Effective mass along ∇x from the ground state's density, in a tetragonal lattice with space group P4₂bc

In the infinite continuum, H = −∇² + (∇²√ρ)/√ρ has ground state √ρ, where

ρ = 1 + 0.5 C₁ − 0.15 C₂ + 0.25 C₃
C₁ = sin 2z
C₂ = cos 2x cos z − cos 2y cos z
C₃ = sin 2x sin y − sin x sin 2y

The coordinates are the phases of the reciprocal basis vectors, in which ∇² = ∂x² + ∂y² + 0.75∂z². For small k along ∇x the lowest band is φ|k|². Bound φ = m/m*, which is also a mean-field condensate's superfluid fraction at this density.

Bounds and percentage ranges are rounded outwards (lower limits down, upper ones up). Percentages come from the printed numbers.

For periodic u, the state √ρ exp(iκ(x + u)) has energy κ²J, where J = ⟨ρ|∇(x + u)|²⟩ is a mean over the cell. The best u is exact to order κ², so φ = min J. Subdividing the cell proves 0.06 ≤ ρ ≤ 1.94, so φ ≥ 0.06. By Cauchy–Schwarz, any conserved current also gives a lower bound. A uniform one gives φ ≥ 1/⟨1/ρ⟩ ≥ 0.76, and straight streamlines (Leggett) the mean of each line's harmonic mean, φ ≥ 0.94. At fixed x, ρ averages to 1, so no u(x) improves on φ ≤ 1.

Any u has a residual r = ∇·ρ∇(x + u), and correcting it would lower J by exactly ⟨r (−∇·ρ∇)⁻¹ r⟩. Replacing ρ there by its extremes puts the minimum between J − R/0.06 and J − R/1.94, where R = ⟨r (−∇²)⁻¹ r⟩. These 25 waves are needed, with −∇²f = tf:

wave | t | mean square
f₁ = sin 2x cos z | 4.75 | 1/4
f₂ = cos 2x sin y | 5 | 1/4
f₃ = cos x sin 2y | 5 | 1/4
f₄ = sin y cos z | 1.75 | 1/4
f₅ = sin x cos y | 2 | 1/4
f₆ = sin 2x | 4 | 1/2
f₇ = sin 2x sin z | 4.75 | 1/4
f₈ = cos 2x sin y cos z | 5.75 | 1/8
f₉ = cos x sin 2y cos z | 5.75 | 1/8
f₁₀ = sin 2x cos 2y | 8 | 1/4
f₁₁ = cos 2x sin y sin 2z | 8 | 1/8
f₁₂ = cos x sin 2y sin 2z | 8 | 1/8
f₁₃ = sin 3x cos y | 10 | 1/4
f₁₄ = sin x cos 3y | 10 | 1/4
f₁₅ = sin 2x sin 3z | 10.75 | 1/4
f₁₆ = sin 2x cos 2y cos 2z | 11 | 1/8
f₁₇ = cos 3x sin 2y cos z | 13.75 | 1/8
f₁₈ = cos 2x sin 3y cos z | 13.75 | 1/8
f₁₉ = sin 4x | 16 | 1/2
f₂₀ = cos 4x sin y cos z | 17.75 | 1/8
f₂₁ = cos x sin 4y cos z | 17.75 | 1/8
f₂₂ = sin 3x cos 3y | 18 | 1/4
f₂₃ = sin 4x cos 2z | 19 | 1/4
f₂₄ = sin 4x cos 2y | 20 | 1/4
f₂₅ = sin 2x cos 4y | 20 | 1/4

∇x·∇C₁ = 0, ∇x·∇C₂ = −2 f₁ and ∇x·∇C₃ = 2 f₂ − f₃. So u = 0 has r = 0.3 f₁ + 0.5 f₂ − 0.25 f₃ and R = 0.3²×(1/4)/4.75 + 0.5²×(1/4)/5 + 0.25²×(1/4)/5 ≈ 0.02036, giving 0.660 ≤ φ ≤ 0.990, which gains nothing from below. Next vary u in f₁, f₂ and f₃.

−∇·(C₁∇f₁) = (13/8) f₇ + (25/8) f₁₅
−∇·(C₂∇f₁) = −2 f₁₀ − (11/4) f₁₆ + 2 f₁₉ + (19/8) f₂₃
−∇·(C₃∇f₁) = (3/8) f₄ − (11/8) f₉ + (27/8) f₁₇ − (35/8) f₂₀
−∇·(C₁∇f₂) = 5 f₁₁
−∇·(C₂∇f₂) = (1/2) f₄ + (3/2) f₈ − (7/2) f₁₈ + (9/2) f₂₀
−∇·(C₃∇f₂) = (1/4) f₅ − (5/4) f₁₃ − (5/4) f₁₄ + 2 f₁₉ + (9/4) f₂₂ − (5/2) f₂₄
−∇·(C₁∇f₃) = 5 f₁₂
−∇·(C₂∇f₃) = (3/2) f₉ + (7/2) f₁₇ − (9/2) f₂₁
−∇·(C₃∇f₃) = (1/4) f₅ − (1/2) f₆ + (5/4) f₁₃ − (5/4) f₁₄ − (9/4) f₂₂ + (5/2) f₂₅

With coefficients c₁, c₂ and c₃, J = 1 − 0.15 c₁ − 0.25 c₂ + 0.125 c₃ + 1.1875 c₁² + 1.25 c₂² + 1.25 c₃². Near its minimum, u = 0.06 f₁ + 0.1 f₂ − 0.05 f₃ has J ≈ 0.9797 and
r = 0.015 f₁ + 0.001875 f₄ − 0.003125 f₅ − 0.00625 f₆ − 0.04875 f₇ + 0.0225 f₈ + 0.009375 f₉ − 0.018 f₁₀ − 0.25 f₁₁ + 0.125 f₁₂ + 0.046875 f₁₃ + 0.015625 f₁₄ − 0.09375 f₁₅ − 0.02475 f₁₆ − 0.076875 f₁₇ − 0.0525 f₁₈ − 0.032 f₁₉ + 0.133125 f₂₀ + 0.03375 f₂₁ − 0.084375 f₂₂ + 0.021375 f₂₃ + 0.0625 f₂₄ + 0.03125 f₂₅.
Then R ≈ 0.00207 (its largest parts being 47% from f₁₁, 12% from f₁₂ and 9.9% from f₁₅), so 0.945 ≤ φ ≤ 0.979. The best u has the symmetry of ∇x·∇ρ, and all such waves up to a cutoff give:

symmetrized waves in u | J ≤ | φ ≥ | φ ≤ | width/(1 − φ) | time
15 with t ≤ 5 | 0.980 | 0.946 | 0.979 | 142% | 3 ms
33 with t ≤ 9 | 0.979 | 0.962 | 0.978 | 69% | 6 ms
76 with t ≤ 16 | 0.9776 | 0.9683 | 0.9774 | 39% | 2 ms
168 with t ≤ 26.75 | 0.9769 | 0.9754 | 0.9768 | 6.0% | 11 ms
374 with t ≤ 45.75 | 0.97672 | 0.97639 | 0.97671 | 1.4% | 26 ms

So 1.02384 ≤ m*/m ≤ 1.02419. The table's percentages take 1 − φ as 0.02329. Second order in ρ − 1 gives 1 − 0.02036, which is provably too high, by 12% to 14% of 1 − φ. Along ∇z, φ lies in [0.8594, 0.8596], so that direction is heavier.

Changing the modulation gives:

ρ | second order | certified φ
1 + 0.25 C₁ − 0.075 C₂ + 0.125 C₃ | 0.9949 | [0.9947, 0.9948]
1 − 0.15 C₂ + 0.25 C₃ | 0.9796 | [0.9790, 0.9791]
1 + 0.5 C₁ + 0.25 C₃ | 0.9844 | [0.9822, 0.9824]
1 + 0.5 C₁ − 0.15 C₂ | 0.9953 | [0.9947, 0.9948]